Rotating before bounding: eight Majorana fermions with nine couplings

The γᵢ are Hermitian, with γᵢγⱼ + γⱼγᵢ = 2δᵢⱼ, and act on 16 states, of both fermion parities. A string is a Hermitian product such as iγ₁γ₂, and squares to 1. Enclose the lowest eigenvalue E₀ of
  (a) H = −iγ₅γ₇ − 4γ₁γ₂γ₄γ₅ − 2γ₁γ₂γ₄γ₇ − 3γ₁γ₂γ₇γ₈ − γ₁γ₃γ₄γ₇ + 3γ₁γ₃γ₅γ₇ − 2γ₁γ₄γ₇γ₈ + 2γ₁γ₅γ₆γ₇ + γ₂γ₃γ₅γ₇
  (b) H = 3iγ₅γ₇ − 2γ₁γ₂γ₄γ₅ − 3γ₁γ₂γ₄γ₇ − 2γ₁γ₂γ₇γ₈ − 3γ₁γ₃γ₄γ₇ − 4γ₁γ₃γ₅γ₇ + 2γ₁γ₄γ₇γ₈ + γ₁γ₅γ₆γ₇ − γ₂γ₃γ₅γ₇

Bounds, including intermediate ones, are rounded outwards (lower ones down, upper ones up). Percentages come from the rounded numbers as printed.

(a) A sum Σ aP of mutually anticommuting strings squares to Σ a², so it is at least −√(Σ a²). Splitting the terms into such groups,
  −4γ₁γ₂γ₄γ₅ − 2γ₁γ₂γ₄γ₇ − iγ₅γ₇ ≥ −√(16 + 4 + 1) = −√21
  3γ₁γ₃γ₅γ₇ + 2γ₁γ₅γ₆γ₇ ≥ −√(9 + 4) = −√13
  −3γ₁γ₂γ₇γ₈ − 2γ₁γ₄γ₇γ₈ ≥ −√(9 + 4) = −√13
  −γ₁γ₃γ₄γ₇ + γ₂γ₃γ₅γ₇ ≥ −2 (term by term)
and E₀ ≥ −2 − 2√13 − √21 ≥ −13.7937.

A unitary U = exp(iθG/2) keeps the spectrum but changes this bound, so G and θ can be chosen to improve it. A string P that anticommutes with G becomes U†PU = cP + i·sPG, where c = cos θ and s = sin θ. G = iγ₁γ₂ with c = 0.96, s = 0.28 sends
  −γ₁γ₃γ₄γ₇ → −0.96γ₁γ₃γ₄γ₇ + 0.28γ₂γ₃γ₄γ₇, 3γ₁γ₃γ₅γ₇ → 2.88γ₁γ₃γ₅γ₇ − 0.84γ₂γ₃γ₅γ₇, −2γ₁γ₄γ₇γ₈ → −1.92γ₁γ₄γ₇γ₈ + 0.56γ₂γ₄γ₇γ₈, 2γ₁γ₅γ₆γ₇ → 1.92γ₁γ₅γ₆γ₇ − 0.56γ₂γ₅γ₆γ₇, γ₂γ₃γ₅γ₇ → 0.96γ₂γ₃γ₅γ₇ + 0.28γ₁γ₃γ₅γ₇
and gives H′ = −iγ₅γ₇ − 4γ₁γ₂γ₄γ₅ − 2γ₁γ₂γ₄γ₇ − 3γ₁γ₂γ₇γ₈ − 0.96γ₁γ₃γ₄γ₇ + 0.28γ₂γ₃γ₄γ₇ + 3.16γ₁γ₃γ₅γ₇ + 0.12γ₂γ₃γ₅γ₇ − 1.92γ₁γ₄γ₇γ₈ + 0.56γ₂γ₄γ₇γ₈ + 1.92γ₁γ₅γ₆γ₇ − 0.56γ₂γ₅γ₆γ₇.

Grouping again,
  −4γ₁γ₂γ₄γ₅ − 2γ₁γ₂γ₄γ₇ − iγ₅γ₇ ≥ −4.583
  −0.96γ₁γ₃γ₄γ₇ − 0.56γ₂γ₅γ₆γ₇ ≥ −1.112
  0.28γ₂γ₃γ₄γ₇ + 0.12γ₂γ₃γ₅γ₇ ≥ −0.305
  3.16γ₁γ₃γ₅γ₇ + 1.92γ₁γ₅γ₆γ₇ + 0.56γ₂γ₄γ₇γ₈ ≥ −3.74
  −3γ₁γ₂γ₇γ₈ − 1.92γ₁γ₄γ₇γ₈ ≥ −3.562
so E₀ ≥ −13.302.

For an upper bound, use the original H and start from the state with γ₁γ₂γ₄γ₅ = γ₁γ₂γ₇γ₈ = 1, γ₂γ₃γ₅γ₇ = γ₁γ₅γ₆γ₇ = −1. Apply U in turn for
  G = iγ₃γ₆, c₁ = 3/5, s₁ = 4/5
  G = iγ₂γ₄, c₂ = 4/5, s₂ = 3/5
  G = iγ₅γ₇, c₃ = 24/25, s₃ = 7/25
Only products of the fixed strings have nonzero means in the starting state, so ⟨iγ₅γ₇⟩ = 0, ⟨γ₁γ₂γ₄γ₅⟩ = c₃ = 24/25, ⟨γ₁γ₂γ₄γ₇⟩ = s₃ = 7/25, ⟨γ₁γ₂γ₇γ₈⟩ = c₂c₃ = 96/125, ⟨γ₁γ₃γ₄γ₇⟩ = −c₁c₂c₃ = −288/625, ⟨γ₁γ₃γ₅γ₇⟩ = −s₁ = −4/5, ⟨γ₁γ₄γ₇γ₈⟩ = s₂c₃ = 72/125, ⟨γ₁γ₅γ₆γ₇⟩ = −c₁ = −3/5, ⟨γ₂γ₃γ₅γ₇⟩ = −c₁c₂ = −12/25. This gives ⟨H⟩ = −4·(24/25) − 2·(7/25) − 3·(96/125) + 288/625 + 3·(−4/5) − 2·(72/125) + 2·(−3/5) − 12/25 = −11.4752.

Hence −13.302 ≤ E₀ ≤ −11.4752, a gap of 16% of the trial energy's depth below the spectrum's mean (at 0). Numerically (uncertified) E₀ ≈ −11.5570, so the lower bound has 96% of the slack.

(b) Grouping the terms,
  −3γ₁γ₂γ₄γ₇ + 3iγ₅γ₇ − 2γ₁γ₂γ₇γ₈ + 2γ₁γ₄γ₇γ₈ ≥ −√(9 + 9 + 4 + 4) = −√26
  −3γ₁γ₃γ₄γ₇ − 4γ₁γ₃γ₅γ₇ ≥ −√(9 + 16) = −5
  −2γ₁γ₂γ₄γ₅ − γ₂γ₃γ₅γ₇ + γ₁γ₅γ₆γ₇ ≥ −4 (term by term)
and E₀ ≥ −9 − √26 ≥ −14.0991.

G = γ₁γ₂γ₄γ₇ with c = 0.96, s = −0.28 sends
  3iγ₅γ₇ → (72i/25)γ₅γ₇ + 0.84γ₁γ₂γ₄γ₅, −2γ₁γ₂γ₄γ₅ → −1.92γ₁γ₂γ₄γ₅ + (14i/25)γ₅γ₇, −2γ₁γ₂γ₇γ₈ → −1.92γ₁γ₂γ₇γ₈ + (14i/25)γ₄γ₈, −3γ₁γ₃γ₄γ₇ → −2.88γ₁γ₃γ₄γ₇ − (21i/25)γ₂γ₃, 2γ₁γ₄γ₇γ₈ → 1.92γ₁γ₄γ₇γ₈ + (14i/25)γ₂γ₈
and gives H′ = (86i/25)γ₅γ₇ − 1.08γ₁γ₂γ₄γ₅ − 3γ₁γ₂γ₄γ₇ − 1.92γ₁γ₂γ₇γ₈ + (14i/25)γ₄γ₈ − 2.88γ₁γ₃γ₄γ₇ − (21i/25)γ₂γ₃ − 4γ₁γ₃γ₅γ₇ + 1.92γ₁γ₄γ₇γ₈ + (14i/25)γ₂γ₈ + γ₁γ₅γ₆γ₇ − γ₂γ₃γ₅γ₇.
G = iγ₃γ₆ with c = 0.96, s = 0.28 sends
  −2.88γ₁γ₃γ₄γ₇ → −2.7648γ₁γ₃γ₄γ₇ − 0.8064γ₁γ₄γ₆γ₇, −(21i/25)γ₂γ₃ → −(504i/625)γ₂γ₃ + (147i/625)γ₂γ₆, −4γ₁γ₃γ₅γ₇ → −3.84γ₁γ₃γ₅γ₇ − 1.12γ₁γ₅γ₆γ₇, γ₁γ₅γ₆γ₇ → 0.96γ₁γ₅γ₆γ₇ − 0.28γ₁γ₃γ₅γ₇, −γ₂γ₃γ₅γ₇ → −0.96γ₂γ₃γ₅γ₇ − 0.28γ₂γ₅γ₆γ₇
and gives H″ = (86i/25)γ₅γ₇ − 1.08γ₁γ₂γ₄γ₅ − 3γ₁γ₂γ₄γ₇ − 1.92γ₁γ₂γ₇γ₈ + (14i/25)γ₄γ₈ − 2.7648γ₁γ₃γ₄γ₇ − 0.8064γ₁γ₄γ₆γ₇ − (504i/625)γ₂γ₃ + (147i/625)γ₂γ₆ − 4.12γ₁γ₃γ₅γ₇ − 0.16γ₁γ₅γ₆γ₇ + 1.92γ₁γ₄γ₇γ₈ + (14i/25)γ₂γ₈ − 0.96γ₂γ₃γ₅γ₇ − 0.28γ₂γ₅γ₆γ₇.

Grouping again,
  −(504i/625)γ₂γ₃ − 2.7648γ₁γ₃γ₄γ₇ − 4.12γ₁γ₃γ₅γ₇ ≥ −5.027
  −1.08γ₁γ₂γ₄γ₅ + (14i/25)γ₂γ₈ + (14i/25)γ₄γ₈ ≥ −1.34
  (147i/625)γ₂γ₆ − 0.96γ₂γ₃γ₅γ₇ − 0.8064γ₁γ₄γ₆γ₇ ≥ −1.276
  −3γ₁γ₂γ₄γ₇ + (86i/25)γ₅γ₇ − 1.92γ₁γ₂γ₇γ₈ + 1.92γ₁γ₄γ₇γ₈ ≥ −5.311
  −0.16γ₁γ₅γ₆γ₇ − 0.28γ₂γ₅γ₆γ₇ ≥ −0.323
so E₀ ≥ −13.277.

For an upper bound, use the original H and start from the state with γ₁γ₂γ₄γ₅ = γ₁γ₃γ₄γ₇ = γ₁γ₂γ₇γ₈ = 1, γ₁γ₅γ₆γ₇ = −1. Apply U in turn for
  G = iγ₄γ₅, c₁ = 4/5, s₁ = 3/5
  G = iγ₄γ₈, c₂ = 12/13, s₂ = 5/13
  G = γ₁γ₂γ₄γ₇, c₃ = 12/13, s₃ = 5/13
  G = iγ₂γ₄, c₄ = 12/13, s₄ = −5/13
Then ⟨iγ₅γ₇⟩ = −c₂s₃ = −60/169, ⟨γ₁γ₂γ₄γ₅⟩ = c₂c₃ = 144/169, ⟨γ₁γ₂γ₄γ₇⟩ = s₂ = 5/13, ⟨γ₁γ₂γ₇γ₈⟩ = c₂c₃c₄ = 1728/2197, ⟨γ₁γ₃γ₄γ₇⟩ = c₁c₂c₃c₄ = 6912/10985, ⟨γ₁γ₃γ₅γ₇⟩ = s₁ = 3/5, ⟨γ₁γ₄γ₇γ₈⟩ = c₂c₃s₄ = −720/2197, ⟨γ₁γ₅γ₆γ₇⟩ = −c₁ = −4/5, ⟨γ₂γ₃γ₅γ₇⟩ = c₁c₄ = 48/65. This gives ⟨H⟩ = 3·(−60/169) − 2·(144/169) − 3·(5/13) − 2·(1728/2197) − 3·(6912/10985) − 4·(3/5) + 2·(−720/2197) − 4/5 − 48/65 ≤ −11.9776.

Hence −13.277 ≤ E₀ ≤ −11.9776, a gap of 11% of the trial energy's depth below the spectrum's mean (at 0). Numerically E₀ ≈ −12.1555, so the lower bound has 86% of the slack.